A ground-state mean from energy bounds: the cluster model in a field on a triangle

Each site has a spin ½ with Pauli matrices X, Y, Z, and a string is a product of these. Enclose ⟨O⟩ in any ground state, for
  (a) H = −4X₁Z₂Z₃ − 4Z₁X₂Z₃ − 4Z₁Z₂X₃ − 3Y₁ − 3Y₂ − 3Y₃
    O = Z₁X₂Z₃
  (b) H = −4X₁Z₂Z₃ − 4Z₁X₂Z₃ − 4Z₁Z₂X₃ − X₁ − X₂ − X₃
    O = Z₁X₂Z₃
  (c) H = −X₁Z₂Z₃ − 2Z₁X₂Z₃ − 2Z₁Z₂X₃ − 3Y₁ − Y₂ − Y₃
    O = Z₁Z₂X₃

Bounds are rounded outwards (lower ones down, upper ones up). Percentages come from the rounded numbers as printed.

(a) For an upper bound, take the state (unnormalized, with Z = 1 on ↑):
  5|↑↑↑⟩ + (4 + 3i)|↑↑↓⟩ + (4 + 3i)|↑↓↑⟩ − 5|↑↓↓⟩ + (4 + 3i)|↓↑↑⟩ − 5|↓↑↓⟩ − 5|↓↓↑⟩ + (−4 − 3i)|↓↓↓⟩ on sites 1, 2 and 3, with ⟨Y₁⟩ = ⟨Y₂⟩ = ⟨Y₃⟩ = 3/5, ⟨X₁Z₂Z₃⟩ = ⟨Z₁X₂Z₃⟩ = ⟨Z₁Z₂X₃⟩ = 4/5
This gives ⟨H⟩ = −4·(4/5) − 4·(4/5) − 4·(4/5) − 3·(3/5) − 3·(3/5) − 3·(3/5) = −15.

If K = H + λO has ⟨K⟩ ≥ L in every state, then in a ground state λ⟨O⟩ is at least L minus the trial energy.

For λ = 1, K = −4X₁Z₂Z₃ − 3Z₁X₂Z₃ − 4Z₁Z₂X₃ − 3Y₁ − 3Y₂ − 3Y₃. On any set of mutually anticommuting strings P, Σ⟨P⟩² ≤ 1, because the operator Σ⟨P⟩P has the mean Σ⟨P⟩² and squares to that same number. These inequalities can be added with weights. The weighted sets
  9 × {Z₁Z₂X₃, Y₁}
  1 × {Z₁Z₂X₃, Y₂}
  7 × {Z₁X₂Z₃, Y₂}
  1 × {X₁Z₂Z₃, Y₂}
  9 × {X₁Z₂Z₃, Y₃}
add up to 10⟨X₁Z₂Z₃⟩² + 7⟨Z₁X₂Z₃⟩² + 10⟨Z₁Z₂X₃⟩² + 9⟨Y₁⟩² + 9⟨Y₂⟩² + 9⟨Y₃⟩² ≤ 27. By Cauchy–Schwarz, with each squared coupling divided by its coefficient in that sum,
  ⟨K⟩² ≤ 27·(16/10 + 9/7 + 16/10 + 9/9 + 9/9 + 9/9) = 7074/35,
so ⟨O⟩ ≥ (−√(7074/35) + 15) ≥ 0.783.

For λ = −3/2, K = −4X₁Z₂Z₃ − (11/2)Z₁X₂Z₃ − 4Z₁Z₂X₃ − 3Y₁ − 3Y₂ − 3Y₃. The weighted sets
  7 × {Z₁Z₂X₃, Y₁}
  1 × {Z₁X₂Z₃, Y₁}
  8 × {Z₁X₂Z₃, Y₂}
  1 × {Z₁X₂Z₃, Y₃}
  7 × {X₁Z₂Z₃, Y₃}
add up to 7⟨X₁Z₂Z₃⟩² + 10⟨Z₁X₂Z₃⟩² + 7⟨Z₁Z₂X₃⟩² + 8⟨Y₁⟩² + 8⟨Y₂⟩² + 8⟨Y₃⟩² ≤ 24. By Cauchy–Schwarz,
  ⟨K⟩² ≤ 24·(16/7 + (121/4)/10 + 16/7 + 9/8 + 9/8 + 9/8) = 9216/35,
so ⟨O⟩ ≤ (√(9216/35) − 15)/(3/2) ≤ 0.818.

Hence 0.783 ≤ ⟨O⟩ ≤ 0.818, which is 1.8% of [−1, 1]. Numerically (uncertified) ⟨O⟩ ≈ 0.800.

(b) For an upper bound, take the state:
  5|↑↑↑⟩ + 4|↑↑↓⟩ + 4|↑↓↑⟩ − 4|↑↓↓⟩ + 4|↓↑↑⟩ − 4|↓↑↓⟩ − 4|↓↓↑⟩ − 5|↓↓↓⟩ on sites 1, 2 and 3, with ⟨X₁⟩ = ⟨X₂⟩ = ⟨X₃⟩ = 8/73, ⟨X₁Z₂Z₃⟩ = ⟨Z₁X₂Z₃⟩ = ⟨Z₁Z₂X₃⟩ = 72/73
This gives ⟨H⟩ = −4·(72/73) − 4·(72/73) − 4·(72/73) − 8/73 − 8/73 − 8/73 = −888/73 ≤ −12.1643.

For λ = 4, K = −4X₁Z₂Z₃ − 4Z₁Z₂X₃ − X₁ − X₂ − X₃. The weighted sets
  2 × {Z₁Z₂X₃, X₁}
  1 × {Z₁Z₂X₃, X₂}
  1 × {X₁Z₂Z₃, X₂}
  2 × {X₁Z₂Z₃, X₃}
add up to 3⟨X₁Z₂Z₃⟩² + 3⟨Z₁Z₂X₃⟩² + 2⟨X₁⟩² + 2⟨X₂⟩² + 2⟨X₃⟩² ≤ 6. By Cauchy–Schwarz,
  ⟨K⟩² ≤ 6·(16/3 + 16/3 + 1/2 + 1/2 + 1/2) = 73,
so ⟨O⟩ ≥ (−√73 + 12.1643)/4 ≥ 0.905.

From above we keep the trivial ⟨O⟩ ≤ 1.

Hence 0.905 ≤ ⟨O⟩ ≤ 1.000, which is 4.8% of [−1, 1]. Numerically ⟨O⟩ ≈ 0.988.

(c) For an upper bound, take the state:
  3|↑↑↑⟩ + (2 + 2i)|↑↑↓⟩ + (2 + 2i)|↑↓↑⟩ − 3|↑↓↓⟩ + (2 + 2i)|↓↑↑⟩ − 3|↓↑↓⟩ − 3|↓↓↑⟩ + (−2 − 2i)|↓↓↓⟩ on sites 1, 2 and 3, with ⟨Y₁⟩ = ⟨Y₂⟩ = ⟨Y₃⟩ = ⟨X₁Z₂Z₃⟩ = ⟨Z₁X₂Z₃⟩ = ⟨Z₁Z₂X₃⟩ = 12/17
This gives ⟨H⟩ = −12/17 − 2·(12/17) − 2·(12/17) − 3·(12/17) − 12/17 − 12/17 = −120/17 ≤ −7.0588.

For λ = 1, K = −X₁Z₂Z₃ − 2Z₁X₂Z₃ − Z₁Z₂X₃ − 3Y₁ − Y₂ − Y₃. The weighted sets
  5 × {Z₁Z₂X₃, Y₁}
  6 × {Z₁X₂Z₃, Y₁}
  4 × {Z₁X₂Z₃, Y₂}
  1 × {X₁Z₂Z₃, Y₁}
  4 × {X₁Z₂Z₃, Y₃}
add up to 5⟨X₁Z₂Z₃⟩² + 10⟨Z₁X₂Z₃⟩² + 5⟨Z₁Z₂X₃⟩² + 12⟨Y₁⟩² + 4⟨Y₂⟩² + 4⟨Y₃⟩² ≤ 20. By Cauchy–Schwarz,
  ⟨K⟩² ≤ 20·(1/5 + 4/10 + 1/5 + 9/12 + 1/4 + 1/4) = 41,
so ⟨O⟩ ≥ (−√41 + 7.0588) ≥ 0.655.

For λ = −1, K = −X₁Z₂Z₃ − 2Z₁X₂Z₃ − 3Z₁Z₂X₃ − 3Y₁ − Y₂ − Y₃. The weighted sets
  12 × {Z₁Z₂X₃, Y₁}
  2 × {Z₁X₂Z₃, Y₁}
  5 × {Z₁X₂Z₃, Y₂}
  1 × {Z₁X₂Z₃, Y₃}
  4 × {X₁Z₂Z₃, Y₃}
add up to 4⟨X₁Z₂Z₃⟩² + 8⟨Z₁X₂Z₃⟩² + 12⟨Z₁Z₂X₃⟩² + 14⟨Y₁⟩² + 5⟨Y₂⟩² + 5⟨Y₃⟩² ≤ 24. By Cauchy–Schwarz,
  ⟨K⟩² ≤ 24·(1/4 + 4/8 + 9/12 + 9/14 + 1/5 + 1/5) = 2136/35,
so ⟨O⟩ ≤ (√(2136/35) − 7.0588) ≤ 0.754.

Hence 0.655 ≤ ⟨O⟩ ≤ 0.754, which is 5.0% of [−1, 1]. Numerically ⟨O⟩ ≈ 0.707.